A gap from dropping squares of the density: 7 electrons in 5 orbitals of AsS at 1.78 Å

AsS, with its nuclei 1.78 Å apart along z. We keep 7 electrons in 5 localized ROHF/def2-SVP orbitals of the doublet, and freeze the other 42. Filled in the mean field: 1 = sp(S), 2 = πx(As–S), 3 = πy(As–S). Half filled: 4 = πx*(As–S). Empty: 5 = πy*(As–S).
H = Σ h_pq E_pq + ½ Σ (pq|rs) (E_pq E_rs − δ_qr E_ps), where E_pq = a†_p↑ a_q↑ + a†_p↓ a_q↓. It is defined by these rounded integrals, in millihartree, with h_pq = h_qp and (pq|rs) = (qp|rs) = (rs|pq). Any others are small, and are set to zero.
h11 = −2941, h22 = −2580, h33 = −2543, h44 = −1934, h55 = −2024, h24 = 261, h35 = 308
(11|11) = 567, (11|22) = 389, (11|33) = 372, (11|44) = 278, (11|55) = 302, (22|22) = 408, (22|33) = 364, (22|44) = 314, (22|55) = 309, (33|33) = 398, (33|44) = 294, (33|55) = 335, (44|44) = 334, (44|55) = 306, (55|55) = 343
(12|12) = 49, (13|13) = 42, (14|14) = 30, (15|15) = 36, (23|23) = 19, (24|24) = 70, (25|25) = 9, (34|34) = 8, (35|35) = 81, (45|45) = 16
(11|24) = −106, (11|35) = −113, (22|24) = −49, (22|35) = −47, (33|24) = −32, (33|35) = −46, (44|24) = 24, (44|35) = 17, (55|24) = 8, (55|35) = 11
(12|14) = −38, (13|15) = −38, (23|25) = −5, (23|34) = −3, (23|45) = 12, (24|35) = 58, (25|34) = 9, (25|45) = 2, (34|45) = 4

The aim is a proved window on the lowest doublet level of one symmetry, with a gap that comes from an operator below H whose levels can be written down. The exact low levels and their states were computed first, by diagonalization. No proof relies on them, but they were used to pose the problem, and help to choose the symmetry, where to start, which bounds to try or keep and when to stop. A ket such as |22udu⟩ is the normalized, spin-adapted configuration with those occupations n1, n2, …, where u and d are single electrons that raise and lower the running spin by ½ (Condon–Shortley phases, creators in orbital order). Numbers are shown rounded, so 0.00 need not be exactly zero, and bounds are rounded outwards. Any number whose inputs aren't all shown comes from unrounded values, and a list of the lowest or largest may stop within a tie.

Setting up
Every term of H conserves the parity of n1 and of n2 + n4. E₁ ≤ E₂ ≤ … are the levels of H on the 12 doublet configurations of 7 electrons with n1 even and n2 + n4 odd.
Measure energies from ⟨222u0|H|222u0⟩ = −10745. The mean field of |222u0⟩, F_pq = h_pq + Σ_r n_r [(pq|rr) − ½(pr|rq)], has F11 = −680, F22 = −455, F33 = −444, F44 = −103, F55 = 40 and F24 = −11.
The lowest diagonal energies:
  |222u0⟩ at 0
  ⟨22udu|H|22udu⟩ = F55 − F33 − (33|55) + 1.5(34|34) + ½(35|35) = 40 + 444 − 335 + 1.5·8 + ½·81 = 201.5 (πy → πy*)
  |2u202⟩ at 222
  ⟨2u220|H|2u220⟩ = F44 − F22 + ½(44|44) − (22|44) + ½(24|24) = −103 + 455 + ½·334 − 314 + ½·70 = 240 (πx → πx*)
  ⟨22uud|H|22uud⟩ = F55 − F33 − (33|55) − ½(34|34) + 1.5(35|35) + (45|45) = 40 + 444 − 335 − ½·8 + 1.5·81 + 16 = 282.5
  |2ud2u⟩ at 516

A trial state for E₁
Let ψ be the normalized lowest state in a trial space of selected configurations, with the mean μ (an upper bound), the residual r = (H − μ)ψ and the variance σ² = |r|². Select |222u0⟩. Then μ = 0.0 and σ² = 13800. Adding a configuration f, with residual r and Δ = H_ff − μ, should lower μ by the second-order gain √(Δ²/4 + r²) − Δ/2 ≈ r²/Δ. Each addition cancels its share of σ², but brings new residuals.
Candidates to add:
  |220u2⟩ (πy² → πy*²): r = 81, Δ = 531, gain 12, share 47.5%
  |2uu2d⟩ (πx πy → πx* πy*): r = −60, Δ = 568, gain 6.3, share 26%
  |2ud2u⟩: r = 47.4, Δ = 516, gain 4.3, share 16%
  |022u2⟩ (sp(S)² → πy*²): r = 36, Δ = 1214, gain 1.1, share 9%
Add |220u2⟩, |2uu2d⟩ and |2ud2u⟩, the best three of these for μ. Then μ = −19.0 and σ² = 2040. If the first level is E and the second is at least β > μ, then ⟨(H − E)(H − β)⟩ ≥ 0 gives Temple's bound E ≥ μ − σ²/(β − μ), whose last term is the loss.

Dropping every square
For any occupations ν, put ρ_pp = n_p − ν_p and, for p < q, ρ_pq = E_pq + E_qp. With a and b running over these pairs, H = c + Σ u_a ρ_a + W, where W = ½ Σ (a|b) ρ_a ρ_b and u_pq = h_pq + Σ_r [ν_r (pq|rr) − ½(pr|rq)]. Any part of W with a positive definite matrix is a sum of squares and can be dropped, as in Onsager's argument.
Take ν from |222u0⟩, so that u_pq = F_pq + ½ Σ_r (ν_r − 1)(pr|rq):
  u11 = −680 + ½(567 + 49 + 42 − 36) = −369
  u22 = −455 + ½(49 + 408 + 19 − 9) = −221.5
  u33 = −444 + ½(42 + 19 + 398 − 81) = −255
  u44 = −103 + ½(30 + 70 + 8 − 16) = −57
  u55 = 40 + ½(36 + 9 + 81 − 343) = −68.5
  u24 = −11 + ½(−38 − 49 − 3 − 2) = −57
  u35 = 0 + ½(−38 − 5 − 46 − 11) = −50
There W has the mean ½ Σ (pq|pq)⟨ρ_pq²⟩ = ½·30 + 36 + ½·70 + 9 + ½·8 + 81 + ½·16 = 188, so c = −188. The rounded matrix (a|b) is positive definite, by an exact check, once 1 is added to each (pq|pq) with p < q. As ρ_pq² ≤ 4, this shows that W ≥ −½·1·4·10 = −20. That leaves the one-electron operator 1540 + Σ u_pq E_pq. Rotating the orbitals within each symmetry to diagonalize u turns its diagonal into −369.0, −239.3, −267.6, −39.2 and −55.9. The lowest fillings in this sector:
  22210, one doublet: 1540 − 2·369.0 − 2·239.3 − 2·267.56 − 39.2 = −250.9
  21202, one doublet: −250.9 + 239.3 + 39.2 − 2·55.94 = −84.3
  21220, one doublet: −250.9 + 239.3 − 39.2 = −50.8
So E₁ ≥ −251 and E₂ ≥ −85. With β = −85, which isn't above μ, there's no bound yet.

Keeping the Coulomb terms
For a diagonal bound, keep back C = ½κ Σ (pp|qq) ρ_pp ρ_qq − ½η Σ ρ_pp² from W, and borrow ½ε ρ_pq² for each p < q, with ε large enough that the rest is positive definite given Σ ρ_pp = 0. Since ρ_pq is at most m = 2 − |n_p + n_q − 2| in size, H is at least the diagonal B = c + Σ u_pp ρ_pp + C − Σ |u_pq| m − ½ε Σ m². Scan 21 pairs of κ and η. With β for level 2 of B, these rows have the best pair and some others:
  κ = 0 and η = 0: ε = 1, β = −188.5
  κ = 0.5 and η = 0: ε = 95.5, β = −1000
  κ = 0.8 and η = 0: ε = 439, β = −4081
  κ = 1 and η = 5: ε = 4180, β = −37748
  κ = 1 and η = 10: ε = 2023.5, β = −18344.5
  κ = 1 and η = 20: ε = 945, β = −8648
  κ = 1 and η = 40: ε = 406, β = −3817
With κ = 0 and η = 0, an exact check allows ε = 1, and B is lowest in this sector for these occupations:
  22210, one doublet: −188 + 0 + 0 − 157 − 8 = −353
  21220, one doublet: −188 + 164.5 + 0 − 157 − 8 = −188.5
  22111, two doublets: −188 + 186.5 + 0 − 157 − 9 = −167.5
So E₁ ≥ −353 and E₂ ≥ −189. With β = −189, which isn't above μ, there's no bound yet.

Giving the squares back to the lowest configurations
On |222u0⟩, |2u220⟩, |22uud⟩, |22udu⟩, |2u202⟩, |2uu2d⟩ and |2ud2u⟩, B is −353, −188.5, −167.5, −167.5, −111.5, −3 and −3, whereas H_ff is 0, 240, 282.5, 201.5, 222, 568 and 516. On the rest, B ≥ 19. Of four such sets of lowest configurations that were tried, this one best combines a wide gap with a small matrix.
Let i and j run over a model space, and on the span of the other configurations let H be at least a diagonal matrix with entries b_f > e. Completing the square in their amplitudes folds them into the effective Hamiltonian M_ij = H_ij − Σ_f H_if H_fj/(b_f − e) (Löwdin's partitioning). As H − e has no more negative eigenvalues than M − e, and M falls as e rises, level k is at least the lesser of e and M's k-th eigenvalue.
Fold into |222u0⟩, |2u220⟩, |22uud⟩, |22udu⟩, |2u202⟩, |2uu2d⟩ and |2ud2u⟩, with b_f = B_f and e = 15. This e is a round value near the best one, which was found numerically. The largest terms:
  |220u2⟩: couplings 81, 0, −67, −45, 3, −71, 24; H_ff = 531, b_f − e = 5
  |2u022⟩: couplings 0, 81, 71, 28, 8, 146, −77; H_ff = 887, b_f − e = 169.5
  |202u2⟩: couplings 9, −2, −6.1, −3.5, 40, 11, −11; H_ff = 523, b_f − e = 38
  |022u2⟩: couplings 36, 0, −47, −27, 38, 0, 0; H_ff = 1214, b_f − e = 333
  |0u222⟩: couplings 0, 36, 0, 0, 30, 47, −27; H_ff = 1644, b_f − e = 497.5
Then:
  M11 = 0 − 81²/5 − 36²/333 − 9²/38 = −1318
  M22 = 240 − 81²/169.5 − 36²/497.5 − 2²/38 = 199
  M33 = 282.5 − 67²/5 − 71²/169.5 − 47²/333 − … = −662
  M44 = 201.5 − 44.5²/5 − 28²/169.5 − 27²/333 − … = −203
  M16 = −60 + 81·71/5 − 9·11/38 = 1088
M's lower triangle:
  |222u0⟩: −1318
  |2u220⟩: −1, 198.6
  |22uud⟩: 1095.3, 22, −662
  |22udu⟩: 729.7, 35.8, −560, −203
  |2u202⟩: −64, 12.1, 34, 28, 172
  |2uu2d⟩: 1088.1, −2.6, −981.3, −654.5, 16, −574
  |2ud2u⟩: −340, −9, 353, 183, 5, 351, 361
Its lowest eigenvalues are −3507.5, 58, 158, 175 and 208.5. So E₂ ≥ 15. With β = 15, E₁ ≥ −19.0 − 2045/34.0 = −80.
Keeping squares within bonds was also tried, and gives β = −249 (computed), so it isn't used.

Improving the trial state for E₁
Candidates to add:
  |22uud⟩: r = 0.132·67 + 0.077·35 − 0.986·2.4 + 0.072·1.7 = 9.3, Δ = 302, gain 0.29, share 4%
  |22udu⟩: r = 0.132·45 + 0.986·4.2 + 0.072·43 + 0.077·1.7 = 13.3, Δ = 221, gain 0.80, share 9%
  |2u022⟩ (πx πy² → πx* πy*²): r = 0.077·146 + 0.132·76 + 0.0724·77 = 26.85, Δ = 906, gain 0.795, share 35%
  |022u2⟩: r = 0.986·36 − 0.13·42 = 30, Δ = 1233, gain 0.73, share 44%
Add |22udu⟩, |2u022⟩ and |022u2⟩, the best three of these for the window. Then μ = −21.4 and σ² = 193. So E₁ ≥ −21.396 − 193.1/36.4 = −26.8. From here, aim for a window of at most 1 on E₁.
Candidates to add:
  |22uud⟩: r = 5.46, Δ = 304, gain 0.098, share 15%
  |2u202⟩: r = −3.94, Δ = 243, gain 0.064, share 8%
  |202u2⟩: r = 6.88, Δ = 544, gain 0.087, share 24.5%
  |0u222⟩: r = 9.5, Δ = 1665, gain 0.054, share 47%
This step's goal is to bring the window on E₁ below 0.92. Steps of fewer configurations were tried first, but the best of each size falls short of that. Add |22uud⟩, |202u2⟩ and |0u222⟩, the best three of these for the window. Then μ = −21.64 and σ² = 24.1. So E₁ ≥ −21.643 − 24.1/36.6 = −22.31. Choosing by gain gives μ = −21.665, σ² = 101.6, E₁ ≥ −24.44.

Result
The states that were shown but not kept give E₁ ≤ −21.66. So E₁ lies in [−22.31, −21.66], a window of 0.65. Diagonalization gives E₁ = −21.752 and E₂ = 155 (computed).
Temple's loss with each β, for the states with σ² = 2040 and 24.1:
  no squares kept, β = −85: no bound
  Coulomb terms, β = −189: no bound
  folding, β = 15: 60 and 0.66
  the exact E₂, β = 155: 12 and 0.14

A second case: 7 electrons in 5 orbitals of AsS at 4.70 Å

AsS, with its nuclei 4.70 Å apart along z. We keep 7 electrons in 5 localized ROHF/def2-SVP orbitals of the doublet, and freeze the other 42. Filled in the mean field: 1 = s(S), 2 = px(S), 3 = py(S). Half filled: 4 = px(As). Empty: 5 = py(As).
Now H has these integrals:
h11 = −3199, h22 = −2643, h33 = −2643, h44 = −1016, h55 = −1015, h24 = 6, h35 = 8
(11|11) = 523, (11|22) = 478, (11|33) = 478, (11|44) = 110, (11|55) = 110, (22|22) = 478, (22|33) = 424, (22|44) = 109, (22|55) = 109, (33|33) = 477, (33|44) = 109, (33|55) = 109, (44|44) = 393, (44|55) = 346, (55|55) = 389
(12|12) = 105, (13|13) = 105, (23|23) = 27, (45|45) = 23
(11|24) = −2, (11|35) = −2, (22|24) = −2, (22|35) = −2, (33|24) = −1, (33|35) = −2, (44|24) = 1, (44|35) = 1, (55|24) = 1, (55|35) = 1
(13|15) = −1

The aim is a proved window on the lowest doublet level of one symmetry, with a gap that comes from an operator below H whose levels can be written down. Again the exact levels and states were used to pose the problem, and help to choose the symmetry, where to start, which bounds to try or keep and when to stop.

Setting up
Every term of H conserves the parity of n1 and of n2 + n4. E₁ ≤ E₂ ≤ … are the levels of H on the 12 doublet configurations of 7 electrons with n1 even and n2 + n4 odd.
Measure energies from ⟨222u0|H|222u0⟩ = −10806. The mean field of |222u0⟩ has F11 = −864, F22 = −384, F33 = −385, F44 = −163.5 and F55 = −24.5, with the rest at most 1.5 in size.
The lowest diagonal energies:
  |222u0⟩ at 0
  ⟨22udu|H|22udu⟩ = F55 − F33 − (33|55) = −24.5 + 385 − 109 = 251.5 (py(S) → py(As))
  ⟨22uud|H|22uud⟩ = F55 − F33 − (33|55) + (45|45) = −24.5 + 385 − 109 + 23 = 274.5
  |2u202⟩ at 306, |2u220⟩ at 308, |2uu2d⟩ at 1073

A trial state for E₁
Select |222u0⟩. Then μ = 0.0 and σ² = 1.00.
Candidates to add:
  |2u220⟩ (px(S) → px(As)): r = 1, Δ = 308, gain 0.0032, share 100%
Add it. Then μ = −0.003 and σ² = 0.00577.

Dropping every square
Take ν from |222u0⟩, so that u_pq = F_pq + ½ Σ_r (ν_r − 1)(pr|rq):
  u11 = −864 + ½(523 + 105 + 105) = −497.5
  u22 = −384 + ½(105 + 478 + 27) = −79
  u33 = −385 + ½(105 + 27 + 477) = −80.5
  u44 = −163.5 + ½(−23) = −175
  u55 = −24.5 + ½(−389) = −219
  u24 = −2.5, u35 = −2
There W has the mean ½ Σ (pq|pq)⟨ρ_pq²⟩ = 11.5, so c = −11.5. The rounded matrix (a|b) is positive definite, by an exact check, once 0.5 is added to each (pq|pq) with p < q. As ρ_pq² ≤ 4, this shows that W ≥ −½·0.5·4·10 = −10. That leaves the one-electron operator 1467.5 + Σ u_pq E_pq. Rotating the orbitals within each symmetry to diagonalize u turns its diagonal into −497.5, −78.9, −80.5, −175.1 and −219.0. The lowest fillings in this sector:
  21022, one doublet: 1467.5 − 2·497.5 − 78.9 − 2·175.1 − 2·219.0 = −394.6
  20212, one doublet: −394.6 + 78.9 − 2·80.5 + 175.1 = −301.6
  22012, one doublet: −394.6 − 78.93 + 175.07 = −298.5
So E₁ ≥ −395 and E₂ ≥ −302. With β = −302, which isn't above μ, there's no bound yet.

Keeping the Coulomb terms
Scan 21 pairs of κ and η. With β for level 2 of B, these rows have the best pair and some others:
  κ = 0 and η = 0: ε = 0.5, β = −299
  κ = 0.5 and η = 10: ε = 0.5, β = −22
  κ = 0.8 and η = 10: ε = 0.5, β = 88
  κ = 1 and η = 5: ε = 4, β = 126.5
  κ = 1 and η = 10: ε = 2, β = 139.5
  κ = 1 and η = 20: ε = 1, β = 138.5
  κ = 1 and η = 40: ε = 0.5, β = 90.5
With κ = 1 and η = 10, an exact check allows ε = 2, and B is lowest in this sector for these occupations:
  22210, one doublet: −11.5 + 0 + 0 − 6.5 − 16 = −34
  22111, two doublets: −11.5 − 138.5 + 314 − 6.5 − 18 = 139.5
  21202, one doublet: −11.5 − 184 + 382.5 − 2.5 − 16 = 168.5
So E₁ ≥ −34 and E₂ ≥ 139. With β = 139, E₁ ≥ −0.003247 − 0.00577/139 = −0.00329.
Keeping squares within bonds was also tried, and gives β = −250 (computed), so it isn't used. Treating the lowest few configurations exactly was also tried, and gives β = 240 in the best try (computed), but the simpler bounds above are kept.

Improving the trial state for E₁
Candidates to add:
  |2u202⟩ (px(S) px(As) → py(As)²): r = −0.00325·23 = −0.075, Δ = 306, gain 0.000018, share 97%
Add it. Then μ = −0.00327 and σ² = 0.000192. So E₁ ≥ −0.003265 − 0.000192/139 = −0.00327.

Result
So E₁ lies in [−0.00327, −0.00326], a window of 0.00001. Diagonalization gives E₁ = −0.003265 and E₂ = 240 (computed).
Temple's loss with each β, for the states with σ² = 0.00577 and 0.0001921:
  no squares kept, β = −302: no bound
  Coulomb terms, β = 139: 0.0000415 and 0.0000014
  the exact E₂, β = 240: 0.000024 and 0.0000008